Casimir bounds for spins 5/2 on a polyhedron of 10 quadrilaterals and 1 hexagon

All 14 sites have spin s = 5/2. H = Σ J Sᵢ·Sⱼ over 23 bonds:
J = 1 on the path 1–2–…–14, 1–8, 1–10, 2–7, 3–10, 4–11, 5–14, 6–13, 8–13, 9–12, 11–14
Bound E₀, the lowest of its 7.8×10¹⁰ energies, by splitting H into solvable pieces.

Bounds, including those in the coupled state's steps, are rounded outwards (lower ones down, upper ones up). Gaps, the slack and its shares come from the printed numbers.

If H is a sum of pieces, E₀ is at least the sum of their lowest eigenvalues. S(A) sums the spins on the sites A, so S(A)² = Σ s(s+1) + 2Σ Sᵢ·Sⱼ. Two such spins of sizes a and b, coupled to c (written a ⊗ b → c), have S(A)·S(B) = [c(c+1) − a(a+1) − b(b+1)]/2. Images are under the 4 symmetries generated by (1 14)(2 5)(3 4)(6 7)(8 13)(9 12)(10 11) and (1 14)(2 5)(3 6)(4 7)(8 11)(9 12)(10 13).

Minimizing each bond, E₀ ≥ −23×(5/2)×(5/2 + 1) = −201.25. That would need S₈·S(1,7,9,13) = −4×8.75 = −35, below its minimum −27.5.

A star is a site with some of its neighbours. A linear program shares the couplings among stars:
  0.5 S₈·S(1,7,9,13) ≥ −0.5×(5/2)×(10 + 1) = −13.75; likewise S₁₀·S(1,3,9,11), S₁₁·S(4,10,12,14) and S₁₃·S(6,8,12,14)
  0.5 S₁·S(2,8,10) ≥ −0.5×(5/2)×(15/2 + 1) = −10.625; likewise S₁₄·S(5,11,13)
  0.5 S₂·S(1,3,7) ≥ −0.5×(5/2)×(15/2 + 1) = −10.625; likewise S₅·S(4,6,14)
  0.5 S₃·S(2,4,10) ≥ −0.5×(5/2)×(15/2 + 1) = −10.625; likewise S₄·S(3,5,11), S₆·S(5,7,13) and S₇·S(2,6,8)
  0.5 S₉·S(8,10,12) ≥ −0.5×(5/2)×(15/2 + 1) = −10.625; likewise S₁₂·S(9,11,13)
Pairs in several pieces get their full J: 2×0.5 = 1 on 1–2, 1–8, 2–3, 3–4, 3–10, 8–9, 8–13, 9–12 (and pairs equivalent by symmetry). So E₀ ≥ −4×13.75 − 2×10.625 − 2×10.625 − 4×10.625 − 2×10.625 = −161.25. Bicliques such as S(1,3)·S(2,10) gain nothing.

Any state's mean energy bounds E₀ from above. A collinear state with 2, 4, 6, 8, 10, 12, 14 down satisfies every bond and gives −23×6.25 = −143.75. In a coupled state Sᵢ acts as gᵢS(A) (projection theorem), with g = 1 at first. Joining A to B adds the energy K times the product S(A)·S(B), where K = Σ J gᵢgⱼ over the bonds between them:
  Align S(1,3,7) to 15/2: g = 1/3.
  Align S(4,6,14) to 15/2: g = 1/3.
  Align S(8,12) to 5: g = 1/2.
  Align S(9,11) to 5: g = 1/2.
  S(1,3,7) with S₂, 15/2 ⊗ 5/2 → 5: product (30 − 63.75 − 8.75)/2 = −21.25, K = 3×1×(1/3) = 1, energy −21.25; g scales by (63.75 − 21.25)/30 = 17/12 and −5/12.
  S(1,2,3,7) with S(9,11), 5 ⊗ 5 → 10: product (110 − 30 − 30)/2 = 25, K = 0, energy 0; g scales by 1/2 and 1/2.
  S(1,2,3,7,9,11) with S₁₀, 10 ⊗ 5/2 → 15/2: product (63.75 − 110 − 8.75)/2 = −27.5, K = 2×1×(17/72) + 2×1×(1/4) = 35/36, energy −1925/72; g scales by (110 − 27.5)/63.75 = 22/17 and −5/17.
  S(4,6,14) with S₅, 15/2 ⊗ 5/2 → 5: product (30 − 63.75 − 8.75)/2 = −21.25, K = 3×1×(1/3) = 1, energy −21.25; g scales by (63.75 − 21.25)/30 = 17/12 and −5/12.
  S(4,5,6,14) with S(8,12), 5 ⊗ 5 → 10: product (110 − 30 − 30)/2 = 25, K = 0, energy 0; g scales by 1/2 and 1/2.
  S(1,2,3,7,9,10,11) with S₁₃, 15/2 ⊗ 5/2 → 10: product (110 − 63.75 − 8.75)/2 = 18.75, K = 0, energy 0; g scales by (63.75 + 18.75)/110 = 3/4 and 1/4.
  S(1,2,3,7,9,10,11,13) with S(4,5,6,8,12,14), 10 ⊗ 10 → 0: product (0 − 110 − 110)/2 = −110, K = 2×1×(11/48)×(1/4) + 2×1×(11/48)×(17/72) + 3×1×(33/136)×(1/4) + 2×1×(17/72)×(33/136) + 2×1×(17/72)×(1/4) + 2×1×(1/4)×(1/4) > 0.762425, energy < −83.866.
So E₀ ≤ −2×21.25 − 1925/72 − 83.866 < −153.10, with S = 0.

method | certified E₀ | relative gap to −157.15
23 bonds | ≥ −201.25 | 28%
+ 84 stars | ≥ −161.25 | 2.6%
+ 10 bicliques | ≥ −161.25 | 2.6%
+ mixtures of S(A)², S(B)², S(A)·S(B) on pairs, ≤ 6 connected sites, stars or bicliques (0.5 s) | ≥ −161.25 | 2.6%
SDP, ⟨O†O⟩ ≥ 0 for O linear in the spins (31 moments, <0.1 s) | ≥ −201.26 | 28%
SDP, O quadratic (1169 moments, 2 s) | ≥ −157.35 | 0.13%
collinear | ≤ −143.75 | 8.5%
coupled | ≤ −153.10 | 2.6%
matrix-product state (80 multiplets kept, S = 0, 3 s) | ≤ −157.15 | 0

Uncertified ⟨Sᵢ·Sⱼ⟩, averaged over images, in the matrix-product state (coupled state in brackets): −6.99 (−7.08) on 1–2, −6.81 (−6.40) on 1–8, −6.90 (−7.08) on 2–3, −6.94 (−5.95) on 3–4, −6.78 (−6.40) on 3–10, −6.79 (−6.77) on 8–9, −6.58 (−6.88) on 8–13, −7.05 (−6.67) on 9–12. The last split's slack, −157.15 + 161.25 = 4.1, divides among its pieces by how far their means in that state (from unrounded correlations) exceed their minima:
piece | mean | minimum | share with images
0.5 S₃·S(2,4,10) | −10.307 | −10.625 | 31%
0.5 S₈·S(1,7,9,13) | −13.476 | −13.75 | 27%
0.5 S₁·S(2,8,10) | −10.30 | −10.625 | 16%
0.5 S₉·S(8,10,12) | −10.31 | −10.625 | 15%
0.5 S₂·S(1,3,7) | −10.39 | −10.625 | 11%